Delsarte–Yudin and Cohn–Woo three-point bounds for 39 particles on the sphere S³ with the long-range repulsion −r

N = 39 classical particles lie on the unit sphere in ℝ⁴, and r is the chord between two. The energy E sums −r over all 741 pairs, and E₀ is its minimum.

Bounds are rounded outwards (lower ones down, upper ones up). The percentages that pairs and triples leave or close come from the printed bounds.

With t = x·y = 1 − r²/2, a pair has f(t) = −(2 − 2t)^(1/2). The zonal polynomials of S³ are P₁ = t, P₂ = (4t² − 1)/3, P₃ = 2t³ − t, P₄ = (16t⁴ − 12t² + 1)/5, P₅ = (16t⁵ − 16t³ + 3t)/3, P₆ = (64t⁶ − 80t⁴ + 24t² − 1)/7, P₇ = 16t⁷ − 24t⁵ + 10t³ − t, … By the addition theorem, each structure factor S_k = 1 + (2/39) Σ_pairs P_k(t) is a sum of squares. For h = Σ c_k P_k,
E = 760.5 c₀ − 19.5 h(1) + Σ_pairs (f − h) + 19.5 Σ_(k≥1) c_k S_k,
so E₀ ≥ 760.5 c₀ − 19.5 h(1) if h ≤ f and c₁, c₂, … ≥ 0.

Where should h touch f? The uniform moments are ⟨t^j⟩ = 0, 1/4, 0, 1/8, 0, 5/64, 0, … If S₁ to S_m vanished, a particle's 38 partners would have Σ t^j = 39⟨t^j⟩ − 1 = −1, 35/4, −1, 31/8, −1, 131/64, −1, … up to j = m. Rule m, the Gauss or Radau quadrature for these sums, puts w partners at each root t of a polynomial. As f's derivatives are nonnegative, its Hermite interpolant there is an h ≤ f. Each has c_k ≥ 0, and proves E₀ ≥ 19.5 Σ w f. The last column is the rule's own 1 + Σ w P_(m+1)(t), which no real configuration can make negative. All entries are calculated from the unrounded t and w.
m | polynomial | t (w) | f(t) | lower bound | S_(m+1)
1 | 38t + 1 | −1/38 (38) | −1.433 | −1061.7 | −12
2 | (t + 1)(148t − 31) | −1 (7.41), 0.209 (30.59) | −2.000, −1.257 | −1039.1 | −12
3 | 136t² + 12t − 31 | −0.524 (18.29), 0.435 (19.71) | −1.746, −1.063 | −1031.09 | −5.7
4 | (t + 1)(186t² − 38t − 31) | −1 (2.53), −0.319 (20.23), 0.523 (15.24) | −2.000, −1.624, −0.9767 | −1029.494 | −5.3
5 | 50t³ + 12t² − 21t − 2 | −0.737 (8.41), −0.092 (17.95), 0.589 (11.64) | −1.864, −1.478, −0.9069 | −1028.857 | −2.0
6 | (t + 1)(304t³ + 6t² − 114t − 1) | −1 (0.95), −0.618 (10.23), −0.009 (16.25), 0.607 (10.57) | −2.000, −1.799, −1.420, −0.8866 | −1028.7549 | 0.32
At m = 7, 144t⁴ + 160t³ − 48t² − 60t − 1 has a root outside (−1, 1). Rule 6 has S₈ = 6.5, S₉ = −0.26, S₁₀ = −0.88, S₁₁ = 0.16, S₁₂ = 1.9. Imposing S_k ≥ 0 up to k = 22 gives −1028.7451.

For an explicit h of degree 6, round the nodes to −1, −0.6, −0.6, 0, 0, 0.6, 0.6 (doubled where h is tangent). Calculated unrounded and shown to 7 decimals, f's divided differences are
order 0: −2, −1.7888544, −1.7888544, −1.4142136, −1.4142136, −0.8944272, −0.8944272
order 1: 0.527864, 0.559017, 0.6244014, 0.7071068, 0.8663106, 1.118034
order 2: 0.0778824, 0.108974, 0.1378424, 0.2653397, 0.4195389
order 3: 0.0310916, 0.048114, 0.1062478, 0.2569987
order 4: 0.0170224, 0.0484448, 0.1256257
order 5: 0.019639, 0.0643174
order 6: 0.027924
h = −2 + 0.527864(t + 1) + 0.0778824(t + 1)(t + 0.6) + 0.0310916(t + 1)(t + 0.6)² + 0.0170224(t + 1)(t + 0.6)²t + 0.019639(t + 1)(t + 0.6)²t² + 0.027924(t + 1)(t + 0.6)²t²(t − 0.6)
= −1.4142136 + 0.7071068t + 0.1738773t² + 0.0830935t³ + 0.06693t⁴ + 0.0643174t⁵ + 0.027924t⁶
= −1.3601964 + 0.7687527 P₁ + 0.1798365 P₂ + 0.0737055 P₃ + 0.0318234 P₄ + 0.0120595 P₅ + 0.0030542 P₆.
Here f − h = (t + 1)(t + 0.6)²t²(t − 0.6)² f⁽⁷⁾(ξ)/5040 ≥ 0, h(1) = −0.290965 and E₀ ≥ −1028.756.

Could real particles follow rule 6? Call its shells A, B, C, D. The polynomials ℓ_a = Σ ℓ_ak P_k that are 1 on shell a and 0 on the others are −0.0027 − 0.2054 P₁ − 0.0243 P₂ − 0.8216 P₃, 0.3337 − 0.3632 P₁ + 1.057 P₂ + 1.7538 P₃, 0.3291 − 0.3654 P₁ − 2.0392 P₂ − 1.3447 P₃, 0.34 + 0.934 P₁ + 1.0065 P₂ + 0.4125 P₃. Sums of their products would be uniform averages, so a pair in shell c, at t, would carry 39 Σ ℓ_ak ℓ_bk P_k(t)/n_k − ℓ_a(1)δ_bc − ℓ_b(1)δ_ac triangles with the other sides a and b, where n_k = 1, 4, 9, 16 counts harmonics. The table uses the unrounded t and ℓ, and takes each triangle on one of its sides.
ab on c | Gram determinant | count
AA on A | −4 | 0.054
AB on A | −2.618 | −0.143
AC on A | −1.018 | 0.176
AD on A | −0.154 | −0.138
BB on A | −1.527 | 0.399
BC on A | −0.393 | −0.603
BD on A | −0.0001 | 10.578
CC on A | −0.0003 | 16.533
CD on A | −0.358 | 0.149
DD on A | −1.474 | −0.022
BB on B | −0.618 | −0.07
BC on B | 0.229 | 4.421
BD on B | 0.331 | 4.843
CC on B | 0.618 | 7.23
CD on B | 0.256 | 4.658
DD on B | −0.574 | 0.084
CC on C | 1 | 5.086
CD on C | 0.632 | 4.651
DD on C | 0.257 | 2.974
DD on D | 0.342 | 4.912
The count is negative for AB on A, AD on A, BC on A, DD on A and BB on B. The count is positive, although a negative determinant forbids the triangle, for AA on A, AC on A, BB on A, BD on A, CC on A, CD on A and DD on B.

For three distinct particles x, y, z let u = x·y, v = x·z, p = y·z − uv and q = (1 − u²)(1 − v²). The zonal polynomials of the azimuths about x become Q₀ = 1, Q₁ = p, Q₂ = (3p² − q)/2, Q₃ = (5p³ − 3pq)/2, Q₄ = (35p⁴ − 30p²q + 3q²)/8, Q₅ = (63p⁵ − 70p³q + 15pq²)/8, … Averaged over triples, M_k[i, j] = 37⟨u^i v^j Q_k⟩ + ⟨u^(i+j) (1 − u²)^k⟩ is positive semidefinite, by the same addition theorem, and the Gram determinant requires q ≥ p². A semidefinite program adds this up to total degree D, and interval arithmetic verifies its bound.
D | moments | nearest shells t (w) with w > 0.06, uncertified | lower bound | seconds
12 | 101 | …, −0.64 (9.2), −0.19 (5.4), 0.05 (12.1), 0.6 (0.1), 0.61 (10.3) | no gain | 0.6
14 | 146 | …, −0.26 (2.9), −0.03 (9.6), 0.11 (5.2), 0.61 (9.3), 0.64 (0.9) | −1028.7410 | 2.2
16 | 203 | …, −0.54 (3.3), −0.16 (6.9), 0.08 (10.3), 0.46 (0.3), 0.61 (9.9) | −1028.7321 | 8.1

The best of 1000 numerical descents has, numerically, 14 kinds of site, with t from −1 to 0.707. Its verified energy gives −1028.7321 ≤ E₀ ≤ −1028.6901. Random positions average −1006.37, so the correlation energy (the amount that the upper bound saves) is 22.32. Pairs alone leave 0.25% of the correlation energy. Triples close 0% of that at D = 12, 7.5% at D = 14 and 23.6% at D = 16, leaving 0.19%.

At D = 16 the gain over pairs (uncertified) falls to 46% without M₁, 66% without M₂, 53% without M₃ and 82% without M₄. It stays above 95% without any one of q ≥ p², M₀ and M₅. These tests don't cover the other constraints. S₁ to S₁₀ are 0, 0, 0, 0, 0, 0.071, 0.95, 4.7, 0.60, 0 in the relaxed optimum (where 0 means under 10⁻⁴) and 3.5×10⁻⁹, 8.4×10⁻⁵, 0.00094, 0.0012, 0.024, 0.16, 1.4, 3.8, 0.48, 0.48 in the trial. On the trial, the certificate's slack comes from penalized triangles (51%), M₄ (14%), M₃ (10%), the S_k (7%) and smaller terms (18%). No pair's slack can exceed the gap, so interval bounds on it show that a ground state has every r ≥ 0.18.